Raising a lower bound one operator at a time: one N–O σ bond and four lone pairs of the molecule CCON=O with its N–O5 bond stretched to 1.70 Å

The molecule C₂H₅NO₂ (SMILES CCON=O, with its heavy atoms numbered from the left), with its N–O5 bond stretched from 1.20 to 1.70 Å. Its heavy atoms lie in the xy plane. We keep 10 electrons in 6 localized RHF/6-31G orbitals, and freeze the other 30. Filled in the mean field: 1 = s(O5), 2 = sp(N), 3 = p(O5), 4 = pz(O5), 5 = σ(N–O5). Empty: 6 = σ*(N–O5).

Let a_p and b_p remove an up and a down electron from orbital p, and E_pq = a_p†a_q + b_p†b_q. Then H = Σ h_pq E_pq + ½ Σ (pq|rs) (E_pq E_rs − δ_qr E_ps) is defined by these rounded integrals, with h_pq = h_qp and (pq|rs) = (qp|rs) = (rs|pq). Any others are set to zero. That can drop small repulsion integrals, apart from their mean field, which we add to h. With that and the rounding, this H is only a model of the active space. Energies are in millihartree.
h11 = −5968, h22 = −4229, h33 = −5304, h44 = −5216, h55 = −5018, h66 = −5167, h12 = 32, h13 = 23, h15 = −276, h16 = 235, h23 = 31, h25 = −324, h26 = −204, h35 = 10, h36 = −4, h56 = 473
(11|11) = 802, (11|22) = 261, (11|33) = 753, (11|44) = 722, (11|55) = 442, (11|66) = 675, (22|22) = 812, (22|33) = 267, (22|44) = 282, (22|55) = 529, (22|66) = 387, (33|33) = 771, (33|44) = 668, (33|55) = 436, (33|66) = 634, (44|44) = 711, (44|55) = 441, (44|66) = 617, (55|55) = 691, (55|66) = 558, (66|66) = 687
(13|13) = 152, (14|14) = 142, (15|15) = 33, (16|16) = 117, (24|24) = 5, (25|25) = 37, (26|26) = 22, (34|34) = 36, (35|35) = 13, (36|36) = 32, (45|45) = 17, (46|46) = 30, (56|56) = 165
(11|12) = −5, (11|15) = 2, (11|16) = 23, (11|25) = 16, (11|26) = 33, (11|56) = −177, (22|13) = −10, (22|15) = 2, (22|16) = −48, (22|23) = 2, (22|25) = −18, (22|26) = −27, (22|35) = −10, (22|56) = 152, (33|12) = −7, (33|13) = −4, (33|15) = 18, (33|16) = −12, (33|25) = 17, (33|26) = 31, (33|35) = −2, (33|36) = 2, (33|56) = −156, (44|12) = −6, (44|13) = −2, (44|15) = 18, (44|16) = −14, (44|25) = 18, (44|26) = 30, (44|56) = −139, (55|12) = −7, (55|13) = 2, (55|15) = 25, (55|16) = −75, (55|23) = −3, (55|25) = 46, (55|26) = 30, (55|35) = 2, (55|56) = 102, (66|12) = −7, (66|15) = 21, (66|16) = −38, (66|25) = 24, (66|26) = 32, (66|56) = −88
(12|15) = −3, (12|16) = 5, (12|25) = −3, (12|26) = −3, (13|25) = −4, (13|35) = 13, (13|36) = −13, (14|45) = 15, (14|46) = −12, (15|16) = −59, (15|25) = 4, (15|26) = 3, (15|56) = −13, (16|23) = 2, (16|25) = −7, (16|26) = −4, (16|56) = −13, (23|25) = −3, (23|26) = −2, (24|45) = 3, (24|46) = 2, (25|26) = 27, (25|35) = −2, (25|56) = 11, (26|56) = −6, (35|36) = −18, (45|46) = −16

E₀ is the lowest energy of this finite-basis H for 10 electrons with total spin 0. ⟨H⟩ is linear in the moments γ_pq = ⟨E_pq⟩ and Γ(pq|rs) = ⟨E_pq E_rs⟩ − δ_qr γ_ps, the spin-free one- and two-electron reduced density matrices (RDMs). As H is real, we can take the state to be real, with γ_pq = γ_qp and Γ(pq|rs) = Γ(rs|pq) = Γ(qp|sr). Minimizing ⟨H⟩ over all values of the moments that meet a chosen set of necessary conditions is a semidefinite program, and gives a lower bound (the variational 2-RDM method, or bootstrap).

Our operators are the excitations E_pq, the triplet excitations M_pq = √6 b_p†a_q, the singlet pairs S_pq = b_q a_p + b_p a_q, the triplet pairs T_pq = √6 a_q a_p, the hole pairs S† and T†, and c_p = √2 a_p and c†. The square roots only clear fractions. Averaging a state over all directions of its spin leaves γ and Γ unchanged, so we always do so, for trial states too. Then γ and Γ determine the averages of our operators' products. Normal ordering gives
⟨E_pq†E_rs⟩ = δ_pr γ_qs + Γ(qp|rs)
⟨S_pq†S_rs⟩ = Γ(pr|qs) + Γ(ps|qr)
⟨T_pq†T_rs⟩ = Γ(pr|qs) − Γ(ps|qr)
For holes, add 2δ_pq w_rs + 2δ_rs w_pq − δ_ps w_rq − δ_rq w_ps to each Γ(pq|rs), where w = δ − γ.

The N-representability conditions that we impose are:
- Sum rules, two for the number of electrons and one for the total spin: Σ γ_pp = 10, Σ_r Γ(pq|rr) = 9γ_pq and Σ_r Γ(pr|rq) = −3γ_pq.
- Box bounds: 0 ≤ γ_pp ≤ 2, 0 ≤ Γ(pp|qq) ≤ 4, and any other γ is within ±1 and Γ within ±2.
- ⟨A†A⟩ ≥ 0 for each single operator A above.
- The square O†O has ⟨O†O⟩ ≥ 0 for every real combination O of the operators in a chosen basis, so that their moment matrix ⟨A†B⟩ is positive semidefinite. It has a block for each type of operator, and the constant 1 counts as type E. Complete blocks give the P (S, T), Q (S†, T†) and G (E, M) conditions. With only two holes, Q alone would already be exact.

This H is small enough to diagonalize, so we do that first. To make a trial state, we take the main kets of the exact lowest state, and optimize and round their amplitudes. This trial state, which we don't normalize, gives an upper bound. In its kets, pq creates the singlet pair a_p†b_q† + a_q†b_p†, and pp creates a_p†b_p†.
ψ = 200|11 22 33 44 55⟩ − 28|11 22 33 44 66⟩ − 12|22 33 44 55 66⟩ − 9|11 22 33 55 66⟩ − 9|11 22 44 55 66⟩ − 7|11 22 33 44 56⟩ − 7|15 22 33 44 66⟩ − 5|11 25 33 44 66⟩ + 3|11 26 33 44 55⟩ − 3|11 33 44 55 66⟩
Its energy is U ≈ −29383.707, and its correlation energy, counted from its first ket, is 35. The orbitals hold 1.99, 2.00, 2.00, 2.00, 1.96 and 0.06 electrons, each rounded separately. By the gap we mean U minus the lower bound, and by a gain or loss a rise or fall of the lower bound. We also solve with complete blocks beforehand, and use that bound and E₀ to judge our progress and decide when to stop.

We start with the operators that come nearest to annihilating ψ, those whose ⟨A†A⟩ in ψ is under 0.7 times its average over all states with this number and spin:
Block E: all but the constant, E11, E22, E33, E44, E55, E61, E62, E63, E64 and E65
Block M: all but M61, M62, M63, M64 and M65
Block S: S16, S26, S36, S46, S56, S66
Block S†: all but S66†
Block T: T16, T26, T36, T46, T56
Block c: c6
Block c†: all but c6†
The bound is then −30276.

At each step we look for single operators or small groups that would rule out the current minimizer, and shortlist them, mainly by cheap estimates that use ψ. We try each candidate by solving again, and keep the one that raises the bound most per operator. Those that we show or work through are picked afterwards: the winner, and a sample that favours large gains and violations. Choices are made before rounding, and ties or very near ties are broken arbitrarily. Gains, losses and computed bounds follow from the rounded gaps, so a very small gain or loss shows as zero. Moments, matrix entries, weights and other diagnostics are each rounded from unrounded values, so they can disagree in the last digits, or show as zero when small. Numbers are computed in floating point unless they are called proved. Proved bounds are rounded outwards, and the windows between them come from the printed numbers, as do percentages. By the minimizer we mean the optimal moments, taken near their analytic centre if they aren't unique.

The dual solution is a certificate: it writes ⟨H⟩ as the bound plus nonnegative terms, such as weighted squares. A term's slack is its value in ψ, so the slacks add up to the gap and show where the bound, or ψ, falls short. In a tight certificate, an operator's square can therefore have a large weight only if the operator nearly annihilates ψ. A certificate's split into squares isn't unique, so squares that we quote in different places can come from different splits.

Step 1. The gap is 892. We try 30 candidates, and show 10.
Slack in each block or other part of the certificate, leaving out any that rounds to zero: box bounds 763, single operators 94, E 5, M 5, S† 25.
Terms with most slack, taking at most one from each block: 165(2 + Γ(56|56)) has 285; 117(2 + Γ(16|16)) has 220; the square of S66† with weight 24 has 94.
(a) The minimizer has γ66 = 1.41 (0.06 in ψ), Γ(46|46) = −2 (−0.09 in ψ; coefficient 30 in ⟨H⟩, counting every term with this moment), Γ(16|16) = −2 (−0.12 in ψ; coefficient 117 in ⟨H⟩), γ11 = 1.99, γ44 = 2.00, Γ(11|11) = 1.98, Γ(14|14) = 0.00, Γ(44|44) = 2.00 and Γ(66|66) = 0.82. For O = S66† + 0.7 S11† + 0.7 S44†,
⟨O†O⟩ = [4 − 4γ66 + 2Γ(66|66)] + 0.49[4 − 4γ11 + 2Γ(11|11)] + 0.49[4 − 4γ44 + 2Γ(44|44)] + 2.8Γ(16|16) + 2.8Γ(46|46) + 1.96Γ(14|14) = 0.00 + 0.00 + 0.00 − 5.60 − 5.60 + 0.00 = −11.20, against 3.3 in ψ.
Adding S66† would constrain Γ(56|56), Γ(16|16), Γ(36|36), Γ(46|46) and 4 more, whose box-bound terms have slack 285 + 220 + 61 + 57 + 133 = 756. It gains 827.
(b) The minimizer has Γ(16|33) = −2 (0.00 in ψ; coefficient −24 in ⟨H⟩) and Γ(16|26) = 2 (0.00 in ψ; coefficient −8 in ⟨H⟩). For A = E16, B = E33, C = E61 and D = E62,
⟨A†A⟩ = γ66 + Γ(16|61) = 0.01
⟨A†B⟩ = Γ(16|33) = −2, ⟨B†B⟩ = γ33 + Γ(33|33) = 2.04
⟨A†C⟩ = Γ(16|16) = −2, ⟨B†C⟩ = Γ(16|33) = −2, ⟨C†C⟩ = γ11 + Γ(16|61) = 0.59
⟨A†D⟩ = Γ(16|26) = 2, ⟨B†D⟩ = Γ(26|33) = 2, ⟨C†D⟩ = γ12 + Γ(16|62) = −0.02, ⟨D†D⟩ = γ22 + Γ(26|62) = 0.87
So O = A + 0.8B + 0.7C − 0.7D has ⟨O†O⟩ = −11, against 4.2 in ψ.
Adding E33, E61 and E62 would constrain Γ(16|16), Γ(16|56), Γ(26|26), Γ(26|56) and 3 more, whose box-bound terms have slack 220 + 50 + 43 + 23 + 20 = 356. They gain 414, and separately they gain 5, 294 and 84.
Gains from other candidates: the constant → 4; E65 → 369; M61 → 296; M62 → 88; M65 → 367; S22, S25 and S33 → 103; S25 → 17; S55 → 123.
We keep S66†, which puts a singlet pair into σ*(N–O5).

Step 2. The gap is 64.7. We try 20 candidates.
Slack by part: E 5, M 5, S† 55.
Terms with most slack: the square of S11† + 0.82 S66† − 0.34 S16† − 0.31 S25† + … with weight 27 has 55.
As a check, we then solve for each operator not yet in block E, with these gains: the constant → 1.2; E11 → 1.2; E22 → 35.8; E33 → 23.2; E44 → 1.2; E55 → 2.3; E61 → 0.0; E62 → 24.0; E63 → 21.0; E64 → 0.0; E65 → 0.9.
And for each not yet in block M: M61 → 0.1; M62 → 27.2; M63 → 17.3; M64 → 0.0; M65 → 0.9.
The best of these is also the best of our candidates. We keep E22, which counts the electrons in sp(N). The new certificate has E22 in the square of E56 + 0.4 E51 − 0.35 E15 + 0.2 E22 + …, with weight 117, and its cross terms with E22 supply 47 of the coefficient 304 of Γ(22|56) in ⟨H⟩.

If a square averages to −v at the minimizer, forcing it up to zero should raise the bound by about kv²/2, where k is its stiffness. A new operator often gains more than that, since it allows other squares too. One extra solve gives the stiffness of every square: 1/k = gᵀ(∇²Φ)⁻¹g, where g is the gradient of that average with respect to the independent moments, and Φ = −μ Σ log det is the interior-point solver's barrier, summed over the blocks and scalar inequalities, at the central path's point with μ = gap/200. These estimates can be a poor guide, so we leave them out at steps where box bounds account for much of the gap.

Step 3. The gap is 28.89. We try 19 candidates, and show 10.
(a) The minimizer has Γ(56|65) = −0.60 (−0.02 in ψ; coefficient 165 in ⟨H⟩) and Γ(22|56) = −0.44 (−0.12 in ψ; coefficient 304 in ⟨H⟩). For A = E56, B = E22 and C = E55,
⟨A†A⟩ = γ66 + Γ(56|65) = 0.10
⟨A†B⟩ = Γ(22|56) = −0.44, ⟨B†B⟩ = γ22 + Γ(22|22) = 3.14
⟨A†C⟩ = γ56 + Γ(55|56) = 0.03, ⟨B†C⟩ = Γ(22|55) = 3.26, ⟨C†C⟩ = γ55 + Γ(55|55) = 3.74
So O = A + 0.7B − 0.6C has ⟨O†O⟩ = −0.41, against 0.11 in ψ.
Adding E55 would give the enlarged matrix the lowest eigenvalue −0.23, whose eigenvector's square has stiffness 790, which suggests a gain of 21. It gains 21.18.
(b) The minimizer has Γ(56|65) = −0.60 (−0.02 in ψ; coefficient 165 in ⟨H⟩), Γ(22|56) = −0.44 (−0.12 in ψ; coefficient 304 in ⟨H⟩), Γ(22|22) = 1.43 (2.00 in ψ), γ22 = 1.71, γ56 = 0.01 and γ66 = 0.71. For O = E56 + 0.6 E22 − 0.9,
⟨O†O⟩ = [γ66 + Γ(56|65)] + 0.36[γ22 + Γ(22|22)] + 0.81 + 1.2Γ(22|56) − 1.8γ56 − 1.08γ22 = 0.11 + 1.13 + 0.81 − 0.53 − 0.02 − 1.85 = −0.35, against 0.10 in ψ.
Adding the constant would give eigenvalue −0.18 and stiffness 2400, so we expect 39, except that a gain can't exceed the gap. It gains 24.86.
(c) The minimizer has Γ(22|33) = 2.95 (3.99 in ψ) and Γ(23|32) = −1.27 (−1.99 in ψ; coefficient 0 in ⟨H⟩). For A = T23† and B = T35†,
⟨A†A⟩ = 6 − 3γ22 − 3γ33 + Γ(22|33) − Γ(23|32) = 0
⟨A†B⟩ = 3γ25 + Γ(23|35) − Γ(25|33) = −0.21, ⟨B†B⟩ = 6 − 3γ33 − 3γ55 + Γ(33|55) − Γ(35|53) = 0
So O = A + B has ⟨O†O⟩ = −0.42, against 0 in ψ.
Adding T23† and T35† would give eigenvalue −0.21 and stiffness 230, so we expect 5.1. They gain 5.98.
Gains from other candidates: E11 → 21.19; E33 → 24.24; E44 → 21.06; E63 → 1.13; M63 → 0.57; T25† and T26† → 28.76; T26† and T56† → 9.01.
We keep the constant.

Step 4. The gap is 4.03. We try 20 candidates.
Terms with most slack: the square of E22 + 0.42 E56 − 0.26 E15 − 1.96 + … with weight 246 has 2.4; the square of S55† + 0.66 S11† − 0.26 S25† + 0.23 S66† + … with weight 151 has 0.5.
As a check, we then solve for each operator not yet in block E, with these gains: E11 → 0.07; E33 → 0.70; E44 → 0.01; E55 → 1.23; E61 → 0.23; E62 → 0.04; E63 → 0.05; E64 → 0.05; E65 → 3.33.
And for each not yet in block M: M61 → 0.30; M62 → 0.03; M63 → 0.10; M64 → 0.01; M65 → 0.12.
The best of these is also the best of our candidates. We keep E65, which moves an electron from σ(N–O5) to σ*(N–O5).

Step 5. The gap is 0.700. We try 20 candidates, and show 8.
Terms with most slack: the square of E22 + 0.75 E56 − 0.36 E15 − 1.94 + … with weight 214 has 0.34; the square of S15† + 0.48 S25† − 0.41 S22† − 0.3 S13† + … with weight 165 has 0.07.
The minimizer has γ66 = 0.073 (0.063 in ψ). For A = T15† and B = T56†,
⟨A†A⟩ = 6 − 3γ11 − 3γ55 + Γ(11|55) − Γ(15|51) = 0
⟨A†B⟩ = 3γ16 + Γ(15|56) − Γ(16|55) = −0.008, ⟨B†B⟩ = 6 − 3γ55 − 3γ66 + Γ(55|66) − Γ(56|65) = 0
So O = A + B has ⟨O†O⟩ = −0.016, against 0 in ψ.
Adding T15† and T56† would give eigenvalue −0.0083 and stiffness 4200, so we expect 0.14. They gain 0.200.
Other candidates:
add | lowest eigenvector of the enlarged matrix | eigenvalue −v | eigenvector's square in ψ | k | kv²/2 | gain
E33, E61 | 0.6 E16 − 0.5 E56 − 0.4 E22 + 0.4 E33 + … | −0.0052 | 0.0015 | 11000 | 0.15 | 0.383
E33, E61, E62 | 0.6 E56 − 0.5 E16 + 0.3 E22 − 0.3 E33 + … | −0.0059 | 0.0010 | 11000 | 0.19 | 0.505
E61 | 0.7 E16 − 0.5 E56 + 0.06 E61 + 0.4 + … | −0.0022 | 0.00065 | 60000 | 0.15 | 0.342
M61 | 0.7 M16 − 0.4 M55 + 0.3 M56 − 0.04 M61 + … | −0.0018 | 0.00026 | 45000 | 0.073 | 0.097
M62 | 0.8 M26 + 0.4 M55 + 0.3 M21 − 0.012 M62 + … | −0.00061 | 0.00035 | 180000 | 0.033 | 0.050
T13†, T36† | 0.7 T13† − 0.7 T36† | −0.0080 | 0 | 2900 | 0.093 | 0.142
T25†, T26† | 0.7 T25† + 0.7 T26† | −0.0053 | 0 | 33000 | 0.46 | 0.590
We keep E61, which moves an electron from s(O5) to σ*(N–O5). To see why E16 and E61 go together, note that E16|22 33 44 55 66⟩ = E61|11 22 33 44 55⟩. These kets have amplitudes −12 and 200 in ψ, so they cancel in E16 + 0.06 E61. Its square averages to 0.0024 in ψ, against 0.0093 for E16 alone. The new certificate has E61 in the square of E16 − 0.68 E22 + 0.08 E61 + 1.32 + …, with weight 168, and its cross terms with E61 supply 26 of the coefficient 117 of Γ(16|16) in ⟨H⟩.

Step 6. The gap is 0.358. We try 17 candidates, and show 8.
Terms with most slack: the square of E22 + 0.97 E56 + 0.45 E21 − 1.93 + … with weight 184 has 0.23.
The minimizer has γ66 = 0.067 (0.063 in ψ) and γ16 = −0.0042 (−0.0024 in ψ; coefficient 470 in ⟨H⟩). For A = T15† and B = T56†,
⟨A†A⟩ = 6 − 3γ11 − 3γ55 + Γ(11|55) − Γ(15|51) = 0
⟨A†B⟩ = 3γ16 + Γ(15|56) − Γ(16|55) = −0.0035, ⟨B†B⟩ = 6 − 3γ55 − 3γ66 + Γ(55|66) − Γ(56|65) = 0
So O = A + B has ⟨O†O⟩ = −0.0070, against 0 in ψ.
Adding T15† and T56† would give eigenvalue −0.0035 and stiffness 10000, so we expect 0.061. They gain 0.115.
Other candidates:
add | eigenvector | −v | in ψ | k | kv²/2 | gain
E62 | 0.6 E56 − 0.6 E26 + 0.2 E25 − 0.03 E62 + … | −0.00072 | 0.00014 | 320000 | 0.083 | 0.135
E64 | 0.7 E46 − 0.4 E41 + 0.4 E14 + 0.03 E64 + … | −0.00022 | 0.000040 | 86000 | 0.002 | 0.004
M61 | 0.7 M16 − 0.5 M55 − 0.3 M25 − 0.04 M61 + … | −0.0010 | 0.00021 | 68000 | 0.034 | 0.064
M62 | 0.7 M26 + 0.5 M15 + 0.4 M55 − 0.01 M62 + … | −0.00029 | 0.00017 | 380000 | 0.016 | 0.022
M63 | 0.7 M36 + 0.5 M35 − 0.4 M44 − 0.04 M63 + … | −0.00077 | 0.00015 | 12000 | 0.004 | 0.009
T12†, T15†, T56† | 0.7 T56† + 0.6 T15† + 0.4 T12† | −0.0043 | 0 | 8100 | 0.075 | 0.152
T25†, T26† | 0.7 T25† + 0.7 T26† | −0.0020 | 0 | 64000 | 0.13 | 0.253
We keep E62, which moves an electron from sp(N) to σ*(N–O5).

With 6 operators added, the bound is −29383.930 and the gap is 0.223. We stop here, because little is left to gain in this way.

To judge what completing one block would gain, we can add up kv²/2 over the negative eigenvectors that it would have at the last minimizer:
block | lowest eigenvalue | Σ kv²/2 | gain
E | −0.00074 | 0.043 | 0.107
M | −0.0015 | 0.037 | 0.093
S | 0.0042 | 0 | 0.000
T | 0.041 | 0 | 0.000
T† | −0.0046 | 0.14 | 0.142
Completing every block, which gives all of P, Q and G, would leave a gap of 0.081. Adding the T1 and T2 conditions as well, ⟨O†O + OO†⟩ ≥ 0 for every cubic O, would leave 0.081.

A cheaper search takes the candidate with the highest score per operator at each step, without trying the others. Let −v be the lowest eigenvalue that the candidate's block would have at the minimizer, and s the average in ψ of that eigenvector's square. To offset the factors √6, we divide the violations in blocks M, T and T† by 3 before comparing them. From the same start, each score picks up to 6 operators, and stops sooner if it finds no candidate that fits. These are its picks, and the gap after each:
By the violation v: S66† → 64.7; E33 → 41.5; E22 → 4.65; E44 → 3.04; E65 → 0.864; E61 → 0.390.
By the relative violation v/(v + s): S66† → 64.7; T12† and T13† → 64.7; T15† → 64.6; T16† → 62.5; T23† → 62.1.
By their product v²/(v + s): S66† → 64.7; E22 and E33 → 4.65; E44 and E65 → 0.864; E61 → 0.390.
The search above left 0.223 after 6 operators.

The sum-of-squares certificate for the conditions that we chose, rounded to rational numbers and verified in exact arithmetic, proves E₀ ≥ −29383.930. These are some of its main squares:
weight | operator | slack
256 | S15† − 0.38 S26† − 0.28 S16† + 0.22 S55† + … | 0.005
237 | E16 + 0.37 E25 − 0.18 E22 + 0.37 + … | 0.021
223 | E56 + 0.76 E22 + 0.38 E21 − 1.46 + … | 0.098
220 | S11† + 0.31 S33† + 0.24 S44† − 0.17 S56† + … | 0.001
189 | S55† + 0.55 S56† + 0.14 S16† + 0.12 S66† + … | 0.0003
55 | M55 + 0.62 M11 + 0.46 M22 + 0.41 M15 + … | 0.016
Since S15† puts an electron into the nearly full s(O5), it nearly annihilates ψ, and its square averages to only 0.0047 there.
Since E16 puts an electron into the nearly full s(O5), it nearly annihilates ψ, and its square averages to only 0.0093 there.
Note that S55†|11 22 33 44 66⟩ = S66†|11 22 33 44 55⟩. These kets have amplitudes −28 and 200 in ψ, so they cancel in S55† + 0.14 S66†. Its square averages to 0 in ψ, against 0.076 for S55† alone.

With the trial state, we have proved −29383.930 ≤ E₀ ≤ −29383.706, a window of 0.224, or 0.64% of ψ's correlation energy. Our earlier diagonalization gave E₀ ≈ −29383.788, so the lower bound is off by 0.142 and the upper by 0.082.